A moment hierarchy for spins 3/2 on a fullerene cage of 12 pentagons and 6 hexagons

All 32 sites have spin s = 3/2. H = Σ J Sᵢ·Sⱼ over 48 bonds:
J = 1 on the path 1–2–…–32, 1–5, 1–15, 2–13, 3–11, 4–9, 6–17, 7–20, 8–22, 10–23, 12–32, 14–30, 16–29, 18–28, 19–26, 21–25, 24–32, 27–31
It has 1.8×10¹⁹ states and 12 site symmetries. Enclose its ground-state energy E₀.

Bounds are rounded outwards (lower ones down, upper ones up). Gaps and percentages come from the printed bounds.

Luttinger–Tisza. As a matrix, J + diag(μ) ⪰ 0 for μ = 2.38 on {1,4,8,11,13,16,18,20,23,25,27,30}, 2.05 on {2,3,21,22,28,29}, 2.71 on {5,7,12,17,24,31}, 2.98 on {6,32} and 2.67 on {9,10,14,15,19,26}. Then H + ½Σ μSᵢ² is a sum of squares, and E₀ ≥ −½Σ μ s(s+1) = −½(12×2.38×3.75 + 6×2.05×3.75 + 6×2.71×3.75 + 2×2.98×3.75 + 6×2.67×3.75) ≥ −148.32. With s² instead, unentangled states have ⟨H⟩ ≥ −88.99.

Or split H into solvable pieces and their symmetry images, and add up the minima. S(A) sums the spins on the sites A:
  0.5 S₁·S(2,5,15) ≥ −0.5×(3/2)×(9/2 + 1) = −4.125 [12 images]
  0.5 S₂·S(1,3,13) ≥ −0.5×(3/2)×(9/2 + 1) = −4.125 [6 images]
  0.5 S₅·S(1,4,6) ≥ −0.5×(3/2)×(9/2 + 1) = −4.125 [6 images]
  0.5 S₆·S(5,7,17) ≥ −0.5×(3/2)×(9/2 + 1) = −4.125; likewise S₃₂·S(12,24,31)
  0.5 S₉·S(4,8,10) ≥ −0.5×(3/2)×(9/2 + 1) = −4.125 [6 images]
Pairs in several pieces get their full J: 2×0.5 = 1 on 1–2, 1–5, 1–15, 2–3, 5–6, 9–10 (and pairs equivalent by symmetry). So E₀ ≥ −12×4.125 − 6×4.125 − 6×4.125 − 2×4.125 − 6×4.125 = −132. Luttinger–Tisza's optimum would make 0.5 S₆·S(5,7,17) ≈ −5.6, below its minimum.

Matrix-product states of spin 0 keeping 10, 30, 100 and 300 multiplets (150 s) certify E₀ ≤ −98.50, −102.33, −106.45 and −107.03. From below, minimize ⟨H⟩ over moments that obey ⟨O†O⟩ ≥ 0 for O in a growing span of operators, and two commutator conditions that any ground state meets. Quadratics are Sᵢ·Sⱼ, Sᵢ×Sⱼ and the symmetric traceless tensors SᵢᵃSⱼᵇ (also with i = j). Gaps are relative to the best trial energy, −107.03:
  the identity and the 32 spins, which is Luttinger–Tisza with the best μ (55 moments, <0.1 s): E₀ ≥ −148.19, gap 38%
  + quadratics on the 48 bonds (544 moments, 0.3 s): E₀ ≥ −112.84, gap 5.4%
  + quadratics on 144 pairs within distance 2 (2771 moments, 11 s): E₀ ≥ −112.14, gap 4.8%
  + ⟨[H, Sᵢ·Sⱼ×Sₖ]⟩ = 0 on connected sites (2771 moments, 10 s): E₀ ≥ −112.12, gap 4.8%
  + ⟨[O†, [H, O]]⟩ ≥ 0 on bonds (2771 moments, 11 s): no gain at this precision
So −3.504 ≤ E₀/32 ≤ −3.344. Entanglement gains at least −88.99 + 107.03 = 18.04, and the enclosure's width, 5.09, is 28% of that.

The quadratics gain 36.05 in reaching −112.14. That bound falls to −115.23 (9% of the gain lost) without Sᵢ·Sⱼ, falls to −137.70 (71% of the gain lost) without Sᵢ×Sⱼ and barely changes without the tensors.

Uncertified mean ⟨Sᵢ·Sⱼ⟩ in the last relaxation (trial state in brackets), for 96 of the 496 pairs:
  distance 1: −2.02 (−1.67) on 12 pairs like 1–2, −2.39 (−2.32) on 12 pairs like 1–5, −2.52 (−2.46) on 12 pairs like 1–15, −2.40 (−2.60) on 3 pairs like 2–3, −2.61 (−2.54) on 6 pairs like 5–6, −2.02 (−2.18) on 3 pairs like 9–10
  distance 2: 0.72 (0.89) on 12 pairs like 1–3
  distance 3: −1.48 (−1.44) on 12 pairs like 1–7
  distance 4: 1.13 (1.09) on 12 pairs like 1–8
  distance 5: −1.28 (−1.31) on 12 pairs like 1–19
The pieces' gap of 23% arises as the trial state's unrounded correlations give 0.5 S₁·S(2,5,15) ≈ −3.23 against −4.125, 0.5 S₂·S(1,3,13) ≈ −3.0 against −4.125, 0.5 S₅·S(1,4,6) ≈ −3.59 against −4.125, 0.5 S₆·S(5,7,17) ≈ −3.82 against −4.125 and 0.5 S₉·S(4,8,10) ≈ −3.55 against −4.125.

With ⟨H⟩ at most the trial energy, quadratics and commutators certify that in any ground state ⟨Sᵢ·Sⱼ⟩, averaged over the 12 pairs like 1–2, is in [−2.8, −0.82], out of [−3.75, 2.25]. Likewise S(S+1) ≤ 68.8, so the total spin is at most 7.